The transverse-field Ising model on a hexagonal bipyramid, at Γ = 2

With Pauli matrices on 8 sites, H = C − Γ Σ Xᵢ and C = Σ J ZᵢZⱼ over 18 bonds:
J = 1 on the path 1–2–…–7, 1–6, 1–7, 1–8, 2–7, 2–8, 3–7, 3–8, 4–7, 4–8, 5–7, 5–8, 6–8
Bound the lowest energy E₀.

Bounds are rounded outwards (lower ones down, upper ones up), and the values g(b) are rounded down before they are summed. Errors come from the printed bounds.

C is least, −6, in 40 configurations, such as {1…6} down, which frustrates 1–2, 1–6, 2–3, 3–4, 4–5, 5–6. So −6 − 8×2 = −22 ≤ E₀ ≤ −16, the energy with every X = 1. Give each site half of its bonds' energy, of size at most ½Σ|J|. Xᵢ anticommutes with that, so E₀ ≥ −6×√(2² + 2²) − 2×√(2² + 3²) ≥ −24.182. That ignores frustration. Sharing out only 0.3C, and bounding the rest by C's minimum, E₀ ≥ −0.7×6 − 6×√(2² + 0.6²) − 2×√(2² + 0.9²) ≥ −21.115.

No off-diagonal element is positive, so E₀ ≥ min Hψ/ψ over configurations, for any ψ > 0 (Barta). Take ψ = r^(C/2) with r = 0.831. If flipping site i raises C by 2bᵢ, then Hψ/ψ = Σ g(bᵢ) with g(b) = −b/2 − 2×0.831ᵇ, which is at least −3.659 at b = 6, −2.954 at 4, −2.382 at 2, −2 at 0, −1.897 at −2, −2.194 at −4, −3.074 at −6. The worst configuration at each value of C:
C | configurations | down spins of the worst | Hψ/ψ
−6 | 40 | {1…6} | 2g(6) + 6g(0) ≥ −19.318
−2 | 96 | {1,2,4} | g(4) + 2g(2) + 3g(0) + 2g(−2) ≥ −17.512
2 | 90 | {1,3} | 2g(4) + g(0) + 4g(−2) + g(−4) ≥ −17.69
6 | 16 | {7} | g(6) + 6g(−2) + g(−6) ≥ −18.115
10 | 12 | {1} | g(4) + 2g(−2) + 5g(−4) ≥ −17.718
18 | 2 | {} | 6g(−4) + 2g(−6) ≥ −19.312
So Barta's bound is E₀ ≥ −19.318.

The eigenvector certifies −17.71791 ≤ E₀ ≤ −17.71790. It has mean X ≈ 0.91, and weight ≈ 0.48 on the 40 minima of C. Optimized Barta and Rayleigh bounds, with sizes counted after symmetry, and errors from that upper end relative to the 1.7179 that it gains below −16:
  log ψ ∝ C (1 parameter): −19.317 (93%) and −17.660 (3.4%)
  a weight per bond (2 parameters): −19.041 (77%) and −17.665 (3.1%)
  + ZᵢZⱼ at distance 2 (5 parameters): −17.916 (12%) and −17.7164 (0.087%)
  + any function of each bᵢ (11 parameters): −17.753 (2.0%) and −17.71777 (<0.01%)
Minimizing ⟨H⟩ subject only to ⟨O†O⟩ ≥ 0 needs no enumeration. It gives −17.864 (8.5%; 17 moments) with O spanned by 1 and single Paulis, −17.864 (8.5%; 31 moments) with bond ZZ too and −17.7206 (0.16%; 148 moments, 0.5 s) with all bond strings.

The two simple lower bounds at other fields, each retuned, with wC shared out among the sites and the rest bounded by C's minimum:
Γ | w | anticommutation ≥ | r | Barta ≥ | E₀ ≤
0.25 | 0.05 | −7.90 | 0.59 | −7.53 | −7.00
1 | 0.15 | −13.56 | 0.75 | −12.36 | −10.91
3 | 0.45 | −28.68 | 0.873 | −26.66 | −25.21
10 | 1 | −82.07 | 0.9538 | −81.07 | −80.41